Band minimum with Rashba spin–orbit coupling, in an oblique lattice with plane group p1

A spin-½ particle in the infinite plane has H = p² + 0.6 p₁σy − 0.6 p₂σx + V, where p₁ and p₂ are the components of −i∇ along ∇x and across it (on the side of ∇y), and

V = −0.3 C₁ − 0.2 C₂ + 0.2 C₃
C₁ = sin x
C₂ = cos y
C₃ = cos(x − y)

The coordinates are the phases bᵢ·r of the cell's reciprocal basis, so ∇² = ∂x² + 0.5∂x∂y + 1.5∂y², with energies in units of ħ²b₁²/2m. Reciprocal vectors G = (h, j) have integer entries, and |G|² = h² + 0.5hj + 1.5j². Bound its least energy E₁ over all Bloch vectors. Γ is the point k = 0.

Bounds are rounded outwards (lower ones down, upper ones up), and squared distances are rounded up. Percentages come from the printed numbers.

Term by term V ≥ −(0.3×1 + 0.2×1 + 0.2×1) = −0.7, and subdividing the cell proves V ≥ v = −0.61. First bound E₀, the least energy of p² + V, whose eigenfunction is positive and so fully symmetric.

function | t = p² | mean square
f₁ = 1 | 0 | 1
f₂ = sin x | 1 | 1/2
f₃ = cos y | 1.5 | 1/2
f₄ = sin y | 1.5 | 1/2
f₅ = cos(x − y) | 2 | 1/2
f₆ = sin(x − y) | 2 | 1/2
f₇ = sin(x + y) | 3 | 1/2
f₈ = cos 2x | 4 | 1/2
f₉ = sin(2x − y) | 4.5 | 1/2

C₁f₁ = f₂
C₂f₁ = f₃
C₃f₁ = f₅
Vf₁ = −0.3 f₂ − 0.2 f₃ + 0.2 f₅
C₁f₂ = (1/2) f₁ − (1/2) f₈
C₂f₂ = (1/2) f₆ + (1/2) f₇
C₃f₂ = (1/2) f₄ + (1/2) f₉
Vf₂ = −0.15 f₁ + 0.1 f₄ − 0.1 f₆ − 0.1 f₇ + 0.15 f₈ + 0.1 f₉

Orthogonal to f₁ and f₂, p² + V ≥ t + v ≥ 1 − 0.61 = 0.39. So E = −0.078 is a lower bound if the Schur complement of p² + V − E on f₁ and f₂ is nonnegative. Each other function lowers that by at most the product of its couplings over t + v − E, which leaves [[a, b], [b, c]], with
a = 0.078 − 0.02/0.968 − 0.02/1.468 ≥ 0.0437
c = 0.539 − 0.005/0.968 − 0.005/1.468 − 0.005/2.468 − 0.01125/3.468 − 0.005/3.968 ≥ 0.5238
b = −0.15
As a > 0 and ac ≥ b², E₀ ≥ −0.078. From above, f₁ + u f₂ has energy (−0.3 u + 0.5 u²)/(1 + 0.5 u²), and u = 0.29 gives E₀ ≤ −0.043. More functions give −0.0670 ≤ E₀ ≤ −0.0669.

Without V the least energy is min [p² − 0.6 |p|] = −0.09, so E₁ ≥ −0.700. Multiplying the minimizing spinor plane wave by that eigenfunction gives E₁ ≤ E₀ − 0.09 ≤ −0.156. Completing squares, H = (p₁ + 0.3σy)² + (p₂ − 0.3σx)² − 0.18 + V. A gauge field, even a matrix one, can't bring the kinetic energy below that of the spinor's modulus, so this diamagnetic inequality gives E₁ ≥ E₀ − 0.18 ≥ −0.247. Or give a share s of p² to the spin terms and the rest to V, and add the two parts' least energies. These rows include the best of s = 0.1, 0.2, …, 0.9:

s | spin part ≥ | lattice part ≥ | E₁ ≥
0.4 | −0.225 | −0.108 | −0.333
0.6 | −0.150 | −0.153 | −0.303
0.8 | −0.113 | −0.248 | −0.361

The equal energies at ±k (time reversal) leave 1/2 of the zone, a polygon with corners (3/23, −12/23), (−3/23, 12/23), (14/23, −10/23), (9/23, 10/23) and (9/23, −13/23). Keep 78 spinor waves, and use H ≥ p² − 0.6 |p| − 0.61 on the rest, with |p| ≥ |G| − max |k|, in a Schur complement at energy 0.6, to get a lower matrix. Cut the domain into cells, and let μ be the lower matrix's least eigenvalue at k, which is at most the lowest band there. For any point c, μ − |k − c|² is concave in k, so its least value at the corners bounds the whole cell. With rounded entries, eight triangles give E₁ ≥ −0.228:

corners | μ there | c | squared distance to c | least difference
(0, 0), (−3/23, 12/23), (9/23, 10/23) | −0.094, −0.089, −0.079 | (0.12, 0.26) | 0.132, 0.133, 0.144 | −0.226
(3/23, −12/23), (0, 0), (6/23, −1/23) | −0.089, −0.094, −0.162 | (0.21, −0.24) | 0.137, 0.106, 0.066 | −0.228
(3/23, −12/23), (14/23, −10/23), (9/46, −13/46) | −0.089, −0.079, −0.169 | (0.29, −0.34) | 0.090, 0.100, 0.012 | −0.181
(3/23, −12/23), (14/23, −10/23), (9/23, −13/23) | −0.089, −0.079, −0.079 | (0.36, −0.48) | 0.061, 0.071, 0.011 | −0.150
(9/46, −13/46), (14/23, −10/23), (6/23, −1/23) | −0.169, −0.079, −0.162 | (0.33, −0.21) | 0.031, 0.123, 0.041 | −0.203
(6/23, −1/23), (0, 0), (9/23, 10/23) | −0.162, −0.094, −0.079 | (0.27, 0.16) | 0.064, 0.133, 0.145 | −0.227
(6/23, −1/23), (1/2, 0), (9/23, 10/23) | −0.162, −0.130, −0.079 | (0.31, 0.14) | 0.058, 0.053, 0.149 | −0.228
(6/23, −1/23), (14/23, −10/23), (1/2, 0) | −0.162, −0.079, −0.130 | (0.39, −0.18) | 0.036, 0.118, 0.071 | −0.201

Ritz's value at about (0.131, 0.210), found by the bisection below, gives E₁ ≤ −0.172126. The slack is the distance to the best upper bound, as a share of E₀ − E₁ ≈ 0.105. Now bisect the worst cell repeatedly, each half keeping its parent's bound if that is better. Here the corner values and distances aren't rounded.

method | E₁ ≥ | slack | time
diamagnetic | −0.247 | 71% | –
sharing, s = 0.6 | −0.303 | 125% | –
three triangles | −0.495 | 307% | 19 ms
eight triangles | −0.227 | 52% | 79 ms
30 triangles | −0.187 | 14% | 0.3 s
120 triangles | −0.17250 | 0.36% | 1.5 s
500 triangles | −0.172127 | 0.00095% | 6.2 s

So −0.172127 ≤ E₁ ≤ −0.172126. At Γ the band is at least −0.094, so the minimum isn't there. The spin terms gain between 1.16 and 1.17 times what they do without V. At other couplings:

spin–orbit terms times | E₀ − E₁ | without V | a near-best k
0.5 | [0.026, 0.027] | 0.023 | (−0.03, 0.12)
1 | [0.105, 0.106] | 0.090 | (0.13, 0.21)
1.5 | [0.255, 0.256] | 0.203 | (0.43, 0.26)